The mixture A₅B₂C in a three-dimensional trap, with Coulomb forces

Five bosons A of mass 3, two bosons B of mass 2 and one particle C of mass 1 move in ℝ³, each with p²/2m + ½mx² (ħ = ω = 1). A pair at distance r has V = 0.9/r for AA, V = 0.6/r for AB, V = 0.6/r for AC, V = 0.4/r for BB and V = 0.4/r for BC. E is the ground-state energy.

Bounds, including those on the pairs' levels, are rounded outwards (lower ones down, upper ones up). The gap and its percentage come from the printed numbers.

The total mass is 15 + 4 + 1 = 20. Post's identity makes H − 3/2 a sum of pair terms ½wp² + ½kr² + V, with k = mm′/20 and w = (m + m′)²/(20mm′). Bazley's projection certifies their levels.
pair | number | k | w | √(wk) | first order | level ≥
AA | 10 | 9/20 | 1/5 | 0.3000 | 0.4500 + 1.2438 | 1.3452
AB | 10 | 3/10 | 5/24 | 0.2500 | 0.3750 + 0.7416 | 0.9459
AC | 5 | 3/20 | 4/15 | 0.2000 | 0.3000 + 0.5863 | 0.7523
BB | 1 | 1/5 | 1/5 | 0.2000 | 0.3000 + 0.4514 | 0.6645
BC | 2 | 1/10 | 9/40 | 0.1500 | 0.2250 + 0.3685 | 0.5184
So E ≥ 1.5 + 10 × 1.3452 + 10 × 0.9459 + 5 × 0.7523 + 0.6645 + 2 × 0.5184 = 29.8738.

The internal kinetic energy of A₅ and B₂ can be reshared, since any normalized mix of pᵢ − P/N, pⱼ − P′/N′ and two species' relative momentum is conjugate to r, with P and P′ their total momenta. A share s from N bosons of total mass M gives like pairs w = 4s/M, and n unlike pairs √w = Σ√(s(N − 1)²/Mn) + √((M + M′)²/20MM′n). A gives 0.736 (was 3/4) to AA, 0.211 (was 1/5) to AB and 0.053 (was 1/20) to AC; B gives 0.736 (was 3/4) to AB, 0.213 (was 1/5) to BB and 0.051 (was 1/20) to BC (0.80 s to optimize).
pair | w, rounded down | √(wk) | first order | level ≥
AA | 0.736 × 4/15 ≥ 0.19626 | 0.2972 | 0.4458 + 1.2497 | 1.3424
AB | [√(0.211 × 8/75) + √(0.736 × 1/40) + √(361/12000)]² ≥ 0.21078 | 0.25146 | 0.3772 + 0.7395 | 0.9474
AC | [√(0.053 × 16/75) + √(64/375)]² ≥ 0.26982 | 0.2012 | 0.3018 + 0.5846 | 0.7535
BB | 0.213 × 1 ≥ 0.21300 | 0.2064 | 0.3096 + 0.4443 | 0.6712
BC | [√(0.051 × 1/8) + √(5/32)]² ≥ 0.22574 | 0.15025 | 0.2254 + 0.3682 | 0.5187
Now E ≥ 1.5 + 10 × 1.3424 + 10 × 0.9474 + 5 × 0.7535 + 0.6712 + 2 × 0.5187 = 29.8741.

From above take exp(−½Σar²), with a = 0.19 for AA, 0.16 for AB, 0.079 for AC, 0.12 for BB and 0.059 for BC. A pair has ⟨r²⟩ = (3/2)R and ⟨1/r⟩ = 2/√(πR), where R is its resistance in a network of conductances a. Modes within A have stiffness 5 × 0.19 + 2 × 0.16 + 1 × 0.079 = 1.349 and within B have stiffness 5 × 0.16 + 2 × 0.12 + 1 × 0.059 = 1.099. Energies are rounded up.
pair | R | (3/4)a(1/m + 1/m′) | (3/4)kR | ⟨V⟩ | all such pairs
AA | 2/1.349 ≈ 1.4826 | 0.0950 | 0.5004 | 0.8341 | 14.2950
AB | (4/5)/1.349 + (1/2)/1.099 + 1/1.691 ≈ 1.6394 | 0.1000 | 0.3689 | 0.5288 | 9.9770
AC | (4/5)/1.349 + 1/0.5049 ≈ 2.5736 | 0.0790 | 0.2896 | 0.4221 | 3.9535
BB | 2/1.099 ≈ 1.820 | 0.0900 | 0.2730 | 0.3346 | 0.6976
BC | (1/2)/1.099 + 1/0.4348 ≈ 2.755 | 0.0664 | 0.2067 | 0.2720 | 1.0902
With the centre of mass, E ≤ 31.5133.

So 29.8741 ≤ E ≤ 31.5133. The gap 1.6392 is 9.9% of the trial state's Σ|⟨V⟩| = 16.6, and resharing gained little. Gaussians of the unrounded widths overshoot the reshared levels by totals of 0.9138 for AA, 0.4673 for AB, 0.1842 for AC, 0.0242 for BB and 0.0429 for BC, leaving 0.0068 for the trial state's extra kinetic energy and rounding.

Scaling every V gives:
V for AB | A's share to AB | Post | reshared | upper
0.12/r | 0.216 | 16.427 | 16.428 | 16.546
2.4/r | 0.203 | 62.946 | 62.947 | 71.263